Choosing moments to bound the energy of a seven-site cluster with 13 bonds in the Hubbard model

The seven sites have one orbital each, and the 13 bonds are 1–2–…–7, 1–7, 2–5, 2–6, 2–7, 3–7, 4–6 and 5–7. The Hamiltonian is H = −t Σ hᵢⱼ + U Σ nᵢ↑nᵢ↓, where hᵢⱼ = Σσ (c†ᵢσ cⱼσ + h.c.) hops along a bond. Here t = 1 and U = 6, so energies are in units of t.

E₀ is the lowest energy of this finite lattice model with nine electrons. Which of nine families of constraints raise a lower bound on it most?

Bounds are rounded outwards (lower ones down, upper ones up). Unless stated otherwise, gaps and percentages come from the printed numbers.

The one-electron levels are −3.947, −1, −0.309, 0.622, 1 (twice) and 2.634, so nine free electrons leave an open shell, with one in the two orbitals at 1, at a total of −8.27. With the interaction, the best determinant found, with Sᶻ = 3/2, gives E₀ ≤ 6.4294, and a Lanczos vector of spin 3/2 over 735 determinants gives E₀ ≤ 5.8402. Their difference, 0.5892, serves as the correlation energy.

A ground state chosen with total Sᶻ = ½ makes the matrix ⟨A†B⟩ positive semidefinite for A, B in any list of operators, and has ⟨A†(Σnᵢ − 9)⟩ = ⟨A†(Sᶻ − ½)⟩ = 0, so the least ⟨H⟩ under these conditions is a lower bound. The first list has 1, cᵢσ, nᵢ, nᵢ↑nᵢ↓, cᵢ↑cᵢ↓, the spins Sᵢ and their adjoints. Averaging over the four permutations of the sites that preserve H leaves 165 unknown moments, and the bound is 3.7352. No state has the optimal moments found. They make site 5 empty, single and double with probabilities p₀ = 0.000, p₁ = 1.000 and p₂ = 0.000, for which Cauchy–Schwarz limits √(⟨h₂₅⟩² + ⟨h₄₅⟩² + ⟨h₅₆⟩² + ⟨h₅₇⟩²) to √(8p₁)(√p₀ + √p₂) = 0.00, yet they have √(0.493² + 0.565² + 1.163² + 0.493²) = 1.47.

At site 3 the equations of motion are
  [c₃↑, H] = −c₂↑ − c₄↑ − c₇↑ + 6n₃↓c₃↑,
  [n₃↓c₃↑, H] = 6n₃↓c₃↑ − (n₃↓c₂↑ − S⁻₃c₂↓ + c†₂↓c₃↑c₃↓) − (n₃↓c₄↑ − S⁻₃c₄↓ + c†₄↓c₃↑c₃↓) − (n₃↓c₇↑ − S⁻₃c₇↓ + c†₇↓c₃↑c₃↓).
They suggest some of these nine candidates, each taken together with adjoints, spin-rotated images and i ↔ j:
- Hubbard operators: nᵢ↓cᵢ↑ on the 7 sites
- bond hops: c†ᵢσ cⱼσ′ on the 13 bonds
- spin-dressed electrons: Sᶻᵢcⱼ↑ + S⁻ᵢcⱼ↓ on the 13 bonds
- charge-dressed electrons: nᵢcⱼ↑ on the 13 bonds
- pair-dressed holes: c†ⱼ↓cᵢ↑cᵢ↓ on the 13 bonds
- electron triples: cᵢ↑cᵢ↓cⱼ↑ on the 13 bonds
- spin-dressed Hubbard operators: Sᶻᵢ(nⱼ↓ − ½)cⱼ↑ + S⁻ᵢ(nⱼ↑ − ½)cⱼ↓ on the 13 bonds
- distant charge dressings: nᵢcₖ↑ on the 7 pairs i, k two bonds apart
- three-site density matrices: ρ ⪰ 0 on the 25 connected triples

Each round tries every candidate left. The table gives the share of the remaining gap that it closes, and the best is kept. A row ends when its family is kept. We stop after six rounds. Figures for sets whose bounds aren't printed use unrounded values.

candidate | round 1 | round 2 | round 3 | round 4 | round 5 | round 6
Hubbard operators | 56%
bond hops | 40% | 25% | 8% | 12% | 2% | 5%
spin-dressed electrons | 0% | 71%
charge-dressed electrons | 14% | 33% | 30% | 26% | 18%
pair-dressed holes | 26% | 14% | 20% | 13% | 17% | 15%
electron triples | 0% | 0% | 1% | 1% | 0.2% | 0.2%
spin-dressed Hubbard operators | <0.1% | 44% | 34%
distant charge dressings | 3% | 4% | 5% | 5% | 5% | 22%
three-site density matrices | 45% | 55% | 33% | 30%

round | added | moments | largest block | seconds for the kept set | E₀ ≥ | gap/correlation energy
1 | Hubbard operators | 233 | 14 | 0.1 | 4.9129 | 157%
2 | spin-dressed electrons | 621 | 22 | 0.5 | 5.5751 | 45%
3 | spin-dressed Hubbard operators | 1146 | 34 | 1.2 | 5.6643 | 30%
4 | three-site density matrices | 2139 | 34 | 11 | 5.7164 | 21%
5 | charge-dressed electrons | 2611 | 46 | 17 | 5.7385 | 17%
6 | distant charge dressings | 3033 | 51 | 22 | 5.7611 | 13%

The spin-dressed electrons work together with the Hubbard operators: they raise the bound by under 0.001 in round 1, but by 0.6622 in round 2. Once the spin-dressed electrons are in, the gain from three-site density matrices falls from 0.506 to 0.087. Leaving one family out of the final set multiplies its gap by 5.5 (Hubbard operators), 2.3 (spin-dressed electrons), 1.57 (spin-dressed Hubbard operators), 1.40 (three-site density matrices), 1.49 (charge-dressed electrons) and 1.29 (distant charge dressings).

Here are some uncertified moments of the optima found, beside the symmetry-averaged trial state's. Spin correlations are left out where the energy needn't fix them yet.

moment | round 1 | round 2 | round 6 | trial state
⟨n₁⟩ | 1.289 | 1.242 | 1.226 | 1.220
⟨n₂⟩ | 1.200 | 1.236 | 1.235 | 1.242
⟨n₃⟩ | 1.479 | 1.413 | 1.401 | 1.385
⟨n₄⟩ | 1.371 | 1.353 | 1.360 | 1.359
⟨n₅⟩ | 1.231 | 1.260 | 1.271 | 1.277
⟨n₁↑n₁↓⟩ | 0.295 | 0.250 | 0.232 | 0.227
⟨n₂↑n₂↓⟩ | 0.210 | 0.256 | 0.260 | 0.264
⟨n₃↑n₃↓⟩ | 0.492 | 0.427 | 0.419 | 0.404
⟨n₄↑n₄↓⟩ | 0.382 | 0.373 | 0.383 | 0.385
⟨n₅↑n₅↓⟩ | 0.240 | 0.272 | 0.283 | 0.288
⟨h₁₂⟩ | 0.722 | 0.617 | 0.566 | 0.541
⟨h₂₃⟩ | 0.568 | 0.574 | 0.559 | 0.551
⟨h₂₅⟩ | 0.405 | 0.380 | 0.383 | 0.365
⟨h₂₇⟩ | 0.404 | 0.414 | 0.464 | 0.483
⟨h₃₄⟩ | 0.974 | 0.962 | 0.946 | 0.964
⟨S₁·S₂⟩ | – | −0.012 | 0.010 | 0.058
⟨S₂·S₃⟩ | – | −0.058 | −0.058 | −0.068
⟨S₂·S₅⟩ | – | −0.004 | 0.039 | 0.069
⟨S₂·S₇⟩ | – | 0.104 | 0.111 | 0.111

The mean occupations per one-electron orbital, each rounded on its own, are:

level | round 1 | round 2 | round 6 | trial state
−3.947 | 1.999 | 1.982 | 1.976 | 1.975
−1.000 | 1.996 | 1.903 | 1.896 | 1.889
−0.309 | 1.923 | 1.862 | 1.839 | 1.846
0.622 | 1.036 | 1.024 | 1.034 | 1.005
1.000 | 0.932 | 1.002 | 1.002 | 1.000
2.634 | 0.183 | 0.227 | 0.253 | 0.285

With the multipliers checked in interval arithmetic, the families kept give 5.7611 ≤ E₀ ≤ 5.8402. For other values of U, here is the bracket with the first list and Hubbard operators, and the share of it that one more family closes.

U | −8 | −2 | 1 | 2 | 4 | 8 | 16
E₀ ≤ | −36.554 | −14.689 | −5.399 | −3.015 | 1.519 | 10.034 | 26.369
E₀ ≥ | −37.952 | −15.156 | −5.730 | −3.527 | 0.744 | 9.023 | 25.238
bond hops | 20% | 51% | 46% | 39% | 29% | 23% | 21%
spin-dressed electrons | 16% | 35% | 70% | 73% | 72% | 72% | 72%
charge-dressed electrons | 39% | 53% | 34% | 36% | 33% | 35% | 41%
pair-dressed holes | 23% | 32% | 17% | 20% | 17% | 12% | 7%
electron triples | 0% | 0% | 0% | 0% | 0% | 0% | 0%
spin-dressed Hubbard operators | 9% | 13% | 35% | 41% | 41% | 46% | 55%
distant charge dressings | 6% | 6% | 6% | 6% | 5% | 4% | 3%
three-site density matrices | 50% | 62% | 64% | 59% | 56% | 54% | 52%